Model of an ion on sidebands of two modes with a Stark term: lowest level of a sector

A doublet (σz = ±1, σ₊ = σ₋† = |↑⟩⟨↓|) couples to untruncated oscillators a and b. In units of a's quantum,
H = a†a + 1.5b†b + 2.5σz + 0.25σz a†a + 0.6(a²σ₊ + a†²σ₋) + 1.5(b†σ₊ + bσ₋).
Enclose the lowest energy E among the states that H connects to |1,0,↓⟩ (one quantum in a, none in b).

Bounds are rounded outwards (lower ones down, upper ones up). Gaps, misses and percentage errors come from the printed numbers.

a²σ₊ annihilates |1,0,↓⟩, and b†σ₊ and a†²σ₋ alternately generate |1,0,↓⟩, |1,1,↑⟩, |3,1,↓⟩, |3,2,↑⟩, |5,2,↓⟩, …. In this chain d(n) = ⟨n|H|n⟩ and β(n) = ⟨n−1|H|n⟩², counting sites from 0.
|2j+1,j,↓⟩: d(2j) = (2j+1) + 1.5j − 2.5 − 0.25(2j+1) = 3j − 1.75, β(2j) = 0.36(2j+1)(2j).
|2j+1,j+1,↑⟩: d(2j+1) = (2j+1) + 1.5(j+1) + 2.5 + 0.25(2j+1) = 4j + 5.25, β(2j+1) = 2.25(j+1).
Thus d = −1.75, 5.25, 1.25, 9.25, 4.25, 13.25, 7.25, 17.25, … and β = 0, 2.25, 2.16, 4.5, 7.2, 6.75, 15.12, 9, ….

For any weight q > 0, a link can lower the energy by at most qψ(n)² + (β/q)ψ(n−1)², by a completed square. So H ≥ diag R, with R(n) = d(n) − q(n) − β(n+1)/q(n+1) and q(0) = 0. The weights q(2j) = 2j+1 and q(2j+1) = 3(j+1) give, for n ≥ 1,
R(2j) = 3j − 1.75 − (2j+1) − 0.75 = j − 3.5,
R(2j+1) = 4j + 5.25 − 3(j+1) − 0.36(2j+2) = 0.28j + 1.53.
So R = −2.5, 1.53, −2.5, 1.81, −1.5, … and E ≥ R(0) = −2.5.

Now keep sites 0 to 4 exact. Beyond site 4, R(n) ≥ R(6) = −0.5 ≥ x = −2.093, so there the pivots of H − x, eliminated inwards by p(n) = d(n) − x − β(n+1)/p(n+1), are at least q(n). From q(5) = 9, rounding down:
p(4): 6.343 − 6.75/9 → 5.593
p(3): 11.343 − 7.2/5.593 → 10.055
p(2): 3.343 − 4.5/10.055 → 2.895
p(1): 7.343 − 2.16/2.895 → 6.596
p(0): 0.343 − 2.25/6.596 → 0.001
All are positive, so E ≥ −2.093. The state ψ = (100, −23, 12, −2, 1) has Σψ² = 10678 and Σdψ² = −17500 + 2777.25 + 180 + 37 + 4.25 = −14501.5, and the links subtract 2(2300√2.25 + 276√2.16 + 24√4.5 + 2√7.2) ≥ 7823, so ⟨H⟩ ≤ (−14501.5 − 7823)/10678 ≤ −2.09.

The coupling lowers the level by S = d(0) − E ≈ 0.341. Each row is a separate certificate, whose pivots keep more digits than the worked ones.
last site kept | lower (pivots) | upper (chain cut there) | gap/S | time
1 | −2.50 (tail) | −2.05 | 1.3 | 3 ms
2 | −2.0955 | −2.0863 | 0.027 | 5 ms
3 | −2.09127 | −2.09055 | 0.0021 | 4 ms
4 | −2.091183 | −2.091099 | 2.5e-4 | 6 ms
6 | −2.09115211 | −2.09115151 | 1.8e-6 | 4 ms
7 | −2.091151937 | −2.091151869 | 2.0e-7 | 4 ms
(tail): set by the least R further out.

The bound −2.5 misses by 120% of S, of which 48% is ⟨R⟩ − R(0) and 52% the dropped squares. Uncertified, ⟨a†a⟩ ≈ 1.03, ⟨b†b⟩ ≈ 0.0624 and ⟨σz⟩ ≈ −0.902.

Second-order perturbation theory about site 0 gives −1.75 − 2.25/7 ≈ −2.07143, which is too high by 5.8% of S. Fourth order adds (2.25/7²)(2.25/7 − 2.16/3) ≈ −0.01830, and the sum, −2.08973, is too high by 0.42% of S.

With the couplings scaled by λ, new round weights, and the miss and S taken from each row's upper bound:
λ | bound from the least R | E | its miss/S
0.25 | −1.8063 | [−1.7702, −1.7701] | 180%
0.5 | −1.9375 | [−1.8316, −1.8315] | 130%
1.5 | −4.000 | [−2.589, −2.588] | 168%
2 | −7.75 | [−3.59, −3.58] | 228%